The second D level of three bosons on a centre of charge 10, by projecting the repulsion

Three identical spinless bosons of unit mass and charge −1 move around a fixed charge Z = 10. In the continuum and in atomic units, H = Σᵢ(pᵢ²/2 − 10/rᵢ) + Σᵢ<ⱼ 1/rᵢⱼ. The sector D has L = 2 and even parity, with multiplets at E₁ ≤ E₂ ≤ …. Enclose E₂.

Bounds and ranges are rounded outwards (lower ends down, upper ends up), with the blocks' levels rounded down. The shares kept and each step's gap come from the printed numbers.

Without repulsion the orbitals lie at −50/n², and D begins with 1s²3d at −105.556; 1s²4d at −103.125; 1s²5d at −102. So E₂ ≥ −103.125. As Z → ∞ the second level becomes 1s²4d. The hydrogenic Slater integrals of 1s²4d, in units of Z, are F⁰ = 5/8 for 1s²; F⁰ = 121973/1953125, G² = 32192/48828125 for 1s4d.

For a projector P on pair functions, Cauchy–Schwarz gives 1/r₁₂ ≥ P(P r₁₂ P)⁻¹P (Bazley). With a single function this replaces ⟨1/r₁₂⟩ by 1/⟨r₁₂⟩. At Z = 10 the three pairs of 1s²4d D are:
pair | number | ⟨1/r₁₂⟩ | ⟨r₁₂⟩ | share kept
1s² S | 1 | F⁰ = 6.250 | 0.2188 | 73%
1s4d D | 2 | F⁰ + G²/5 = 0.6258 | 2.106 | 76%
Summed over pairs, that keeps 5.52 of a repulsion of 7.50.

Let P cover all pairs from 1s, 3d–4d, so that a boson outside this set feels no repulsion. Lower all omitted orbitals of each l to the first of them, written for instance ≥5d (Fox). This comparison Hamiltonian splits into blocks. The inner block, with all three in the set, has 13 states, starting at −99.066 and −97.488. The others have infinitely degenerate levels. Here are the lowest few, one for each symmetry of the core, which is named by its largest component:
1s² S + ≥5d: −95.429 − 50/25 ≥ −97.429
1s + ≥2p, ≥2p: −50.000 − 50/4 − 50/4 ≥ −75.000
No such block undercuts −97.488, so E₂ ≥ −97.488.

Next we add hydrogenic shells or compact orbitals r^(l+j) exp(−20r), j = 0, 1, …, whose one-boson levels are also replaced by lower bounds. Compact (1,1) means one s and one p in all. At each step E₂ lies above the lesser of the two block columns, and below full CI in the same orbitals, all verified in interval arithmetic. Gaps are relative to 7.231, the best CI energy's rise above −103.125, and times leave out the integrals and the other moves.
step | added | states | inner block's second level | lowest other block | CI | gap | seconds | other moves tried, and their gaps
1 | 1s, 3d–4d | 13 | −97.488 | S + ≥5d at −97.429 | −95.438 | 28% | 0.07 | –
2 | compact (1,1) | 26 | −96.443 | S + ≥5d at −96.384 | −95.504 | 13% | 0.03 | 5d: 24%
3 | compact (2,2,1) | 92 | −96.180 | S + ≥5d at −96.121 | −95.571 | 8.4% | 0.03 | 5d: 9.1%
4 | 5d | 151 | −96.173 | S + ≥6d at −95.510 | −95.843 | 4.6% | 0.06 | compact (3,3,2,1): 7.0%; 4f: 8.4%
5 | compact (3,3,2,1) | 400 | −96.096 | S + ≥6d at −95.437 | −95.864 | 3.2% | 0.2 | 6d: 4.3%; 4f: 4.6%
6 | compact (5,4,3,2) | 940 | −96.059 | S + ≥6d at −95.404 | −95.871 | 2.6% | 0.2 | 6d: 3.0%; 4f: 3.2%
7 | compact (7,6,5,4,3) | 4003 | −96.013 | S + ≥6d at −95.371 | −95.878 | 1.9% | 0.6 | 6d: 2.4%; 4f: 2.6%
8 | 6d | 4597 | −96.006 | S + ≥7d at −95.003 | −95.889 | 1.6% | 0.7 | 4f: 1.9%
9 | 7d | 5254 | −96.002 | S + ≥8d at −94.764 | −95.892 | 1.5% | 0.6 | 4f: 1.6%
10 | 8d | 5979 | −96.001 | S + ≥9d at −94.600 | −95.894 | 1.5% | 1 | 4f: 1.5%
Thus −96.001 ≤ E₂ ≤ −95.894, from step 10.

These diagnostics are uncertified, and use unrounded values. The last CI state's repulsion of 6.94 comes mainly from the pair symmetries below. The fourth column is the share that the projection misses in each step's own CI state. The last is how far the second inner level, whichever state that then is, falls if this symmetry's repulsion is dropped.
symmetry | pairs | repulsion | missed at steps 1–10 | fall
S | 1.00 | 5.94 | 27%, 6.5%, 3.2%, 3.2%, 2.3%, 1.8%, 1.3%, 1.3%, 1.3%, 1.3% | 6.02
D | 2.00 | 0.998 | 23%, 23%, 21%, 5.6%, 4.2%, 3.0%, 1.2%, 0.98%, 0.86%, 0.80% | 1.11
In all 0.082 is missed, 90% of it in S pairs, against a last gap of 0.107. Traces aside, the CI state (in brackets, the inner block's) has 2.000 (2.000) s and 1.000 (1.000) d bosons, and in unscreened orbitals it includes 74% (79%) 1s²4d, 19% (15%) 1s²5d, 4.6% (4.2%) 1s²3d and 0.91% (0.60%) 1s²6d.

The D continuum starts at the lowest S level of two bosons, which a separate calculation puts in [−93.91, −93.90]. So E₂ is bound by 1.98 to 2.11. Step 10's other eigenvalues put E₁ in [−97.560, −97.453]. With the inner block's next level in place of its second, the lower bound on E₃ first clears −95.894 at step 4, with −95.510, and reaches −95.278 at step 10, which proves E₃ − E₂ ≥ 0.616.

Beyond first order, Δ = E₂ + (33/32)Z² − 0.75016Z lies in [−0.378, −0.270]. Projection and CI at other charges give:
Z = 6 (1s, 3d–7d + 25 compact): E₂ in [−32.951, −32.903], Δ in [−0.327, −0.278]
Z = 18 (1s, 3d–8d + 25 compact): E₂ in [−321.105, −320.881], Δ in [−0.483, −0.258]